Sums of squares for the gap of an AKLT chain with biaxial anisotropy

On an infinite chain with the Cartesian spin-1 states |x⟩, |y⟩, |z⟩, Ω has amplitudes ⋯A(s₁)A(s₂)⋯, where
A(x) = [[0,1], [1,0]]
A(y) = [[0,3], [−3,0]]
A(z) = [[4,0], [0,−4]]
In H = Σhᵢ, each h projects 2 adjacent sites on the kernel of their density matrix in Ω. Bound the bulk gap Δ.

All bounds are rounded outwards (lower ones down, upper ones up). The percentage width comes from the printed bounds, as does the factor after “at least”, which is rounded down.

The entries of A(s₁)A(s₂) give the 2-site states that occur in Ω:
(1,1): |xx⟩ − 3|xy⟩ + 3|yx⟩ − 9|yy⟩ + 16|zz⟩
(1,2): −4|xz⟩ − 12|yz⟩ + 4|zx⟩ + 12|zy⟩
(2,1): 4|xz⟩ − 12|yz⟩ − 4|zx⟩ + 12|zy⟩
(2,2): |xx⟩ + 3|xy⟩ − 3|yx⟩ − 9|yy⟩ + 16|zz⟩
They span 4 of 9 dimensions. Products of length 2 span all 2×2 matrices and 3 sites have exactly 4 zero-energy states. So on any longer stretch those differ only by their end indices, and Ω is the infinite chain's only one. The range of h, split into the parts P that it does not mix, is the orthogonal complement, spanned by these orthogonal vectors (squared norms in brackets):
P₁: φ₁ = 2|xx⟩ + 2|yy⟩ + |zz⟩ (9); φ₂ = 41|xx⟩ − 31|yy⟩ − 20|zz⟩ (3042)
P₂: φ₃ = |xy⟩ + |yx⟩ (2)
P₃: φ₄ = |xz⟩ + |zx⟩ (2)
P₄: φ₅ = |yz⟩ + |zy⟩ (2)

The transfer map E(X) = ΣA(s)XA(s)ᵀ is [[16,10], [10,16]] on X₁₁,X₂₂ and [[−16,−8], [−8,−16]] on X₁₂,X₂₁. From (x + 24)(x + 8)(x − 6)(x − 26) = 0 its top eigenvalue is λ = 26, with left eigenvector L = diag(1, 1) and right R = diag(1, 1). The next in modulus is −24, so the correlation length is 12.5.

Upper bound. Superpose, with phases zˣ = e^(ikx), the states in which site x has B in place of A, where B(x) = 0, B(y) = 3e₁₁, B(z) = 2e₁₂ − 2e₂₁ in matrix units eᵢⱼ. A term of H feels only the copies with B under it, and each φ contributes:
φ | N = ⟨φ|BA + zAB⟩ | tr(N†LNR)/‖φ‖²
φ₁ | (10+8z)e₁₂ + (−8−10z)e₂₁ | 328/9 + (320/9) cos k
φ₂ | (−119−160z)e₁₂ + (160+119z)e₂₁ | 39761/1521 + (38080/1521) cos k
φ₃ | 3e₁₂ + 3ze₂₁ | 9
φ₄ | (2−2z)e₁₁ + (−2+2z)e₂₂ | 8 − 8 cos k
φ₅ | (6+6z)e₁₁ + (−6−6z)e₂₂ | 72 + 72 cos k
The sum 25618/169 + (21056/169) cos k, over λ²tr(LR) = 1352, is the energy per site: 0.01997 at k = π. Copies 0,1,2,3 sites apart overlap by 17/52, −34/169, 69/338, −0.194, and the Fourier sum of all overlaps is the squared norm per site, 25/4. So Δ ≤ 0.00320. The single mode Σₓe^(ikx)(Oₓ − ⟨O⟩)Ω with O = |z⟩⟨y| and k = π gives 0.0397. Optimizing B on 1, 2, 3, 4, 5 sites (8, 24, 72, 216, 648 parameters, 2 s) gives Δ ≤ 0.003195, 0.003195, 0.003195, 0.003195, 0.003195 at k = π.

A short certificate, checked exactly, is M = 0.5{h₁,h₂} + 0.5{h₂,h₃} + {h₁,h₃} + ΣᵢΣ_P aᵢ(P) Pᵢ ≥ 0, where h = ΣP:
P | a₁, a₂, a₃ | 1 − Σa
P₁, P₂, P₃ | 0.25, 0.5, 0.248 | 0.002
P₄ | 0, 0.9, 0.098 | 0.002
The anticommutators have total weight 1 at each distance up to 2, as in H², and farther terms commute and have products ≥ 0. So the translates of M add up to at most H² − 0.002H, and Δ ≥ 0.002.

Lower bounds. Let εₘ be the least nonzero level of m consecutive terms with open ends. Terms more than 1 apart commute, so their products are ≥ 0, and ‖h‖ ≤ 1. Squaring the block and adding its translates, as Knabe did, then gives Δ ≥ (mεₘ − 1)/(m − 1), which no length below makes positive. More flexibly, a semidefinite program makes Σᵢⱼhᵢhⱼ/(m − |i − j|) − γΣhᵢ/m + Y⊗1 − 1⊗Y ≥ 0 on the block, where Y acts on the excited states of m − 1 terms, within each class of strings that they connect. Over all translates Y cancels and only distant products are missing, so H² ≥ γH and Δ ≥ γ.
m | largest matrix | εₘ ≥ | unknowns in Y | γ | seconds
2 | 7 | 1/2 | 6 | none | 0.01
3 | 21 | 0.2945 | 78 | 0.00235 | 0.04
4 | 61 | 0.1932 | 780 | 0.00297 | 0.6
5 | 183 | 0.1365 | 7260 | 0.003143 | 72

What mattered at m = 4. Each version of that inequality is limited by a worst block state (uncertified), whose products at distance 0, 1, … add up to about the best γ, in units of its energy. With Y = 0 it has 14, 36, 36, 14% of its energy on successive terms, whereas Y forces equal shares.
version | % of its energy in the leading parts of h | products by distance | γ
Y = 0 | P₁: 40, P₃: 36, P₂: 24, the rest: <1 | 1.000, −1.076, 0.0003, ≈0 | none
no products beyond distance 1 | P₁: 40, P₃: 40, P₂: 20, the rest: <1 | 1.0000, −0.9976 | 0.00238
full | P₃: 62, P₂: 37, P₁: 1 | 1.0000, −0.9970, ≈0, ≈0 | 0.00297
The best trial state puts 7, 34, 59, ≈0% of its energy in P₁, P₂, P₃, P₄.

So 0.003143 ≤ Δ ≤ 0.003195, a width of 1.6% of the upper bound. The level ε₅ exceeds Δ by a factor of at least 42. A ring of 9 sites has gap 0.0633 (uncertified), but these bounds are for the infinite chain.